# A lower bound from local energies: 6 electrons in 6 orbitals of carbodiimide

Carbodiimide (CH₂N₂, SMILES N=C=N, with its heavy atoms numbered from the left). Bond lengths in Å: N1–C, C–N3 1.20; N3–H5 1.00. We keep 6 electrons in 6 atom-centred combinations of RHF/def2-SVP orbitals, and freeze the other 16. They are 1 = sp(N3→H5), 2 = s(H5), 3 = p(N1), 4 = p(C), 5 = p′(C), 6 = p(N3). Only the Coulomb integrals (pp|qq) and the larger exchange integrals (pq|pq) are kept, and the mean field of the others is included in h. Off-diagonal elements of h that are smaller than 30 millihartree are dropped.

H = Σ h_pq E_pq + ½ Σ (pq|rs) (E_pq E_rs − δ_qr E_ps), where E_pq = a†_p↑ a_q↑ + a†_p↓ a_q↓. It is defined by these rounded integrals, in units of 10 millihartree, with h_pq = h_qp and (pq|rs) = (qp|rs) = (rs|pq). Any others are zero.
h11 = −295, h22 = −197, h33 = −193, h44 = −218, h55 = −210, h66 = −265, h12 = −43, h13 = −5, h14 = 16, h34 = −20, h56 = −22
(11|11) = 96, (11|22) = 54, (11|33) = 22, (11|44) = 38, (11|55) = 34, (11|66) = 70, (22|22) = 79, (22|33) = 17, (22|44) = 25, (22|55) = 24, (22|66) = 40, (33|33) = 70, (33|44) = 37, (33|55) = 39, (33|66) = 24, (44|44) = 62, (44|55) = 55, (44|66) = 39, (55|55) = 61, (55|66) = 37, (66|66) = 70
(16|16) = 7, (45|45) = 3

Proved bounds are rounded outwards, and the gaps between them come from the printed numbers. Means, estimates and other approximate numbers below are rounded one at a time, so a list of them can miss its exact total in the last digit, and one that shows as zero may just be small. The bounds and gains that are used to compare choices come from unrounded coefficients, so a proof with rounded ones can differ from them. Choices that are combined are tuned again together, so their gains do not simply add.

The aim is to bound the lowest energy E with three up and three down electrons from below, using only a guess at the sizes of the ground state's amplitudes.

## A trial state

For an upper bound use a Gutzwiller state ψ. Start from the determinant with these molecular orbitals, given as unnormalized combinations of orbitals 1 to 6:
two electrons in each of (25, 19, 1, −5, 0, 0), (1, 3, 50, 24, 0, 0) and (0, 0, 0, 0, 31, 50)
Expand it in occupations of the original orbitals, and multiply each term by g_p for every doubly occupied p, with g = (0.9, 0.75, 0.6, 0.9, 0.75, 0.75).
Let z1 be the number of electrons in orbital 1 minus one, m1 its up electrons minus its down electrons, and so on. Summing exactly over the determinants of ψ gives, after rounding,
⟨z⟩ ≈ (0.26, −0.30, 0.37, −0.33, −0.34, 0.34)
⟨z²⟩ ≈ (0.46, 0.47, 0.47, 0.46, 0.46, 0.46)
The off-diagonal elements of h contribute −162.41 to its energy and the rest of H −813.44, both rounded up, so E ≤ −975.85.

## One square for each pair of determinants

Choose any positive number u_I for each determinant I. If H connects I and J by the element t, take the vector v = u_J |I⟩ ± u_I |J⟩, with the sign of t. The nonnegative operator |t| v v†/(u_I u_J) has that same element, and has |t| u_J/u_I and |t| u_I/u_J on its diagonal. Subtracting one of these for every such pair leaves a diagonal operator, with the values
e_I = H_II − Σ_J |H_IJ| u_J/u_I, summed over J ≠ I.
So E is at least the lowest of these local energies, which is Barta's inequality. The off-diagonal elements of H are the h_pq, for an electron that moves between p and q, and the exchange integrals (pq|pq), for two opposite spins that change places or a pair that moves. Measure the local energies from −835, the lowest H_II, and write a determinant by what each orbital holds.

Taking every u = 1 gives Gershgorin's bound.

The lowest local energies are those of these determinants, and of any with the same sum:
|2020↑↓⟩: 2 − 2·43 − 2·22 − 2·20 − 2·16 = −200
|↑↓↑↓02⟩: 4 − 2·43 − 2·22 − 2·20 − 2·16 = −198
|↑↓↑↓↑↓⟩: 12 − 2·43 − 2·22 − 2·20 − 2·16 − 7 − 3 = −200
So E ≥ −835 − 200 = −1035. The mean local energy, weighted by u², is about −68.80.
That mean is the energy of u itself when the signs are ignored, so no choice of u can give a bound above it.

## Improving the guess

Raising u for a determinant raises its own local energy and lowers its neighbours'. So u should grow where the local energy is lowest. Take u to be a product of factors g^f, like a Jastrow factor, where each f is a simple function of the occupations. These are the families to try:
- each orbital's charge: z1, z2, z3, z4, z5, z6
- Gutzwiller factors: z1², z2², z3², z4², z5², z6²
- spins across the strong hops: m1 m2, m1 m4, m3 m4, m5 m6
- charges across the strong hops: z1 z2, z1 z4, z3 z4, z5 z6
- both ends of a strong hop charged: z1² z2², z1² z4², z3² z4², z5² z6²
- other pairs of charges: z1 z5, z1 z6, z2 z6, z3 z5, z4 z5, z4 z6
- other coupled spins: m1 m3, m1 m6, m4 m5
A family is promising if it accounts for much of the variation in the local energy. So each round shows the share of its variance, weighted by u², that a least-squares fit gains from the family. But the bound depends only on the lowest local energies, so a family helps only if it tells those determinants from their neighbours. The last column is the lowest local energy with that family added, when all the g are tuned to make it highest (computed, not proved). We take the best by that column, for up to four rounds. After each choice we tune the g with a preference for values near 1, round them, and then adjust them in steps of 0.01 to raise the bound. That preference, as well as the rounding, can leave the bound below the value in the table.

## Round 1

| family | share of the variance | lowest local energy |
| --- | --- | --- |
| each orbital's charge | 22% | −200.0 |
| Gutzwiller factors | 16% | −199.0 |
| spins across the strong hops | 25% | −195.1 |
| charges across the strong hops | 26% | −191.4 |
| both ends of a strong hop charged | 5% | −194.4 |
| other pairs of charges | 12% | −200.0 |
| other coupled spins | 1% | −200.0 |

Take charges across the strong hops. Tuning, rounding and adjusting the g gives
u = 1.11^(z1 z2) · 0.8^(z1 z4) · 1.21^(z3 z4) · 1.02^(z5 z6)

The lowest local energies are those of these determinants, and of any with the same sum, where the ratios are shown rounded:
|20↑↓↓↑⟩: 4 − 107·1.1100 − 44·0.9804 − 20·1.0331 − 20·0.6612 ≈ −191.79
|20↑↓↑↓⟩: 7 − 107·1.1100 − 44·0.9804 − 20·1.0331 − 20·0.6612 − 3·1.0000 ≈ −191.79
|↑↓↑↓↑↓⟩: 12 − 86·0.9009 − 44·0.9804 − 32·1.2500 − 40·0.8264 − 10·1.0000 ≈ −191.67
So E ≥ −835 − 191.8 = −1026.8. The mean local energy, weighted by u², is about −55.58.

## Round 2

| family | share of the variance | lowest local energy |
| --- | --- | --- |
| each orbital's charge | 16% | −179.9 |
| Gutzwiller factors | 13% | −177.0 |
| spins across the strong hops | 14% | −171.5 |
| both ends of a strong hop charged | 6% | −191.0 |
| other pairs of charges | 9% | −191.1 |
| other coupled spins | 1% | −186.1 |

Take spins across the strong hops. Tuning, rounding and adjusting the g gives
u = 0.63^(z1 z2) · 0.93^(z1 z4) · 0.55^(z3 z4) · 0.62^(z5 z6) · 0.62^(m1 m2) · 0.96^(m1 m4) · 0.53^(m3 m4) · 0.61^(m5 m6)

The lowest local energies are those of these determinants, and of any with the same sum, where the ratios are shown rounded:
|2020↑↓⟩: 2 − 86·0.9450 − 44·0.9839 − 40·0.9651 − 32·0.3357 ≈ −171.91
|20↑↓↓↑⟩: 4 − 43·1.05847 − 44·0.98387 − 43·0.97548 − 20·1.03617 − 20·0.89618 − 16·0.33390 − 5·0.34781 ≈ −172.48
|↑↓↓↑02⟩: 4 − 86·1.0251 − 44·1.0164 − 40·1.0038 − 10·0.3423 ≈ −172.46
So E ≥ −835 − 172.48 = −1007.48. The mean local energy, weighted by u², is about −113.42.

## Round 3

| family | share of the variance | lowest local energy |
| --- | --- | --- |
| each orbital's charge | 52% | −152.7 |
| Gutzwiller factors | 4% | −170.4 |
| both ends of a strong hop charged | 1% | −168.6 |
| other pairs of charges | 6% | −169.1 |
| other coupled spins | 1% | −170.0 |

Take each orbital's charge. Tuning, rounding and adjusting the g gives
u = 0.65^(z1 z2) · 0.92^(z1 z4) · 0.9^(z3 z4) · 0.61^(z5 z6) · 0.57^(m1 m2) · 0.95^(m1 m4) · 0.67^(m3 m4) · 0.49^(m5 m6) · 1.08^(z1) · 0.85^(z2) · 1.24^(z3) · 0.82^(z4) · 0.86^(z5) · 1.25^(z6)

The lowest local energies are those of these determinants, and of any with the same sum, where the ratios are shown rounded:
|↑↓↑↓↓↑⟩: 2 − 43·1.0585 − 43·0.6557 − 22·1.1676 − 20·1.0695 − 22·0.5527 − 20·0.4677 − 16·0.5194 − 16·0.2994 ≈ −153.40
|↑↓↓↑02⟩: 4 − 43·1.172851 − 44·0.856490 − 43·0.726496 − 20·1.184995 − 20·0.518204 − 5·0.461556 − 5·0.350129 ≈ −153.48
|↑↓20↓↑⟩: 8 − 43·1.21110 − 43·0.63496 − 22·1.16756 − 20·0.93505 − 20·0.84389 − 22·0.55266 − 16·0.38950 − 5·0.48566 ≈ −153.46
So E ≥ −835 − 153.48 = −988.48. The mean local energy, weighted by u², is about −127.52.

## Round 4

| family | share of the variance | lowest local energy |
| --- | --- | --- |
| Gutzwiller factors | 11% | −150.5 |
| both ends of a strong hop charged | 6% | −152.5 |
| other pairs of charges | 13% | −149.4 |
| other coupled spins | 2% | −151.4 |

Take other pairs of charges. Tuning, rounding and adjusting the g gives
u = 0.75^(z1 z2) · 0.92^(z1 z4) · 0.82^(z3 z4) · 0.66^(z5 z6) · 0.63^(m1 m2) · 0.95^(m1 m4) · 0.61^(m3 m4) · 0.49^(m5 m6) · 1.12^(z1) · 0.83^(z2) · 1.21^(z3) · 0.8^(z4) · 0.84^(z5) · 1.32^(z6) · 1.17^(z1 z5) · 1.2^(z1 z6) · 1.13^(z2 z6) · 0.94^(z3 z5) · 1.11^(z4 z5) · 1.18^(z4 z6)

The lowest local energies are those of these determinants, and of any with the same sum, where the ratios are shown rounded:
|↑↓↑↓↓↑⟩: 2 − 43·1.0768 − 22·1.1667 − 43·0.5914 − 20·1.0689 − 22·0.4725 − 20·0.4672 − 16·0.5556 − 16·0.2835 ≈ −149.94
|↑↓20↓↑⟩: 8 − 43·1.2321 − 22·1.1675 − 43·0.5727 − 20·0.9355 − 20·0.8443 − 22·0.4721 − 16·0.3690 − 5·0.5198 ≈ −149.78
|202002⟩: 15 − 86·0.8942 − 44·0.9437 − 40·0.8171 − 32·0.4409 ≈ −150.22
So E ≥ −835 − 150.22 = −985.22. The mean local energy, weighted by u², is about −127.51.

## Where the slack is

The bound is about 9.37 below the upper bound. In ψ the squares account for 4.83 of that, and local energies above the lowest for 4.54. A perfect u would give about −977.74 (computed, not proved), which is the lowest energy if every off-diagonal element of H is made negative. The rest of the way to E is the price of ignoring the signs, which can't all be favourable around every loop of moves.

## Result

So −985.22 ≤ E ≤ −975.85 is proved for this Hamiltonian. The window is 9.37 wide (about 94 millihartree). Diagonalizing in floating point gives E ≈ −976.49, which isn't part of the proof.